The mixture A₂₀B₂ in a one-dimensional trap, with contact forces

20 bosons A of mass 3 and two bosons B of mass 1 move in ℝ, each with p²/2m + ½mx² (ħ = ω = 1). A pair at distance r has V = 0.1δ(r) for AA, V = 0.05δ(r) for AB and V = 0.1δ(r) for BB. E is the ground-state energy.

Bounds, including those on the pairs' levels, are rounded outwards (lower ones down, upper ones up). The gap and its percentage come from the printed numbers.

The total mass is 60 + 2 = 62. Post's identity makes H − 1/2 a sum of pair terms ½wp² + ½kr² + V, with k = mm′/62 and w = (m + m′)²/(62mm′). For gδ(r) the lowest level is η√(wk), where 2Γ(¾ − η/2)/Γ(¼ − η/2) = −γ and γ = g/(w³k)^¼.
pair | number | k | w | √(wk) | γ | η | level ≥
AA | 190 | 9/62 | 2/31 | 0.09677 | 1.2656 | 0.9565 | 0.0925
AB | 40 | 3/62 | 8/93 | 0.06452 | 0.67117 | 0.7948 | 0.0512
BB | 1 | 1/62 | 2/31 | 0.03226 | 2.192 | 1.1087 | 0.0357
So E ≥ 0.5 + 190 × 0.0925 + 40 × 0.0512 + 0.0357 = 20.1587.

The internal kinetic energy of A₂₀ and B₂ can be reshared, since any normalized mix of pᵢ − P/N, pⱼ − P′/N′ and two species' relative momentum is conjugate to r, with P and P′ their total momenta. A share s from N bosons of total mass M gives like pairs w = 4s/M, and n unlike pairs √w = Σ√(s(N − 1)²/Mn) + √((M + M′)²/62MM′n). A gives 0.976 (was 30/31) to AA and 0.024 (was 1/31) to AB; B gives 0.948 (was 30/31) to AB and 0.052 (was 1/31) to BB (20 ms to optimize).
pair | w, rounded down | √(wk) | γ | η | level ≥
AA | 0.976 × 1/15 ≥ 0.065066 | 0.09719 | 1.2575 | 0.9547 | 0.0927
AB | [√(0.024 × 361/2400) + √(0.948 × 1/80) + √(31/2400)]² ≥ 0.079858 | 0.06216 | 0.7097 | 0.8076 | 0.0502
BB | 0.052 × 2 ≥ 0.10400 | 0.04096 | 1.532 | 1.0098 | 0.0413
Now E ≥ 0.5 + 190 × 0.0927 + 40 × 0.0502 + 0.0413 = 20.1623.

From above take exp(−½Σar²), with a = 0.085 for AA, 0.036 for AB and 0.0002 for BB. A pair has ⟨r²⟩ = (1/2)R and ⟨δ⟩ = 1/√(πR), where R is its resistance in a network of conductances a. Modes within A have stiffness 20 × 0.085 + 2 × 0.036 = 1.772 and within B have stiffness 20 × 0.036 + 2 × 0.0002 = 0.7204. Energies are rounded up.
pair | R | (1/4)a(1/m + 1/m′) | (1/4)kR | ⟨V⟩ | all such pairs
AA | 2/1.772 ≈ 1.12867 | 0.01417 | 0.04096 | 0.05311 | 20.56560
AB | (19/20)/1.772 + (1/2)/0.7204 + 1/1.440 ≈ 1.925 | 0.01200 | 0.02329 | 0.02034 | 2.22520
BB | 2/0.7204 ≈ 2.776 | 0.00010 | 0.01120 | 0.03387 | 0.04517
With the centre of mass, E ≤ 23.3360.

So 20.1623 ≤ E ≤ 23.3360. The gap 3.1737 is 29% of the trial state's Σ|⟨V⟩| = 10.9, and resharing gained little. Gaussians of the unrounded widths overshoot the reshared levels by totals of 2.9986 for AA, 0.1521 for AB and 0.0132 for BB, leaving 0.0098 for the trial state's extra kinetic energy and rounding.

Changing only AB gives:
V for AB | A's share to AB | Post | reshared | upper
−0.05δ(r) | 0.072 | 18.118 | 18.179 | 21.529
0.025δ(r) | 0.022 | 19.830 | 19.837 | 22.916
0.1δ(r) | 0.034 | 20.618 | 20.629 | 24.112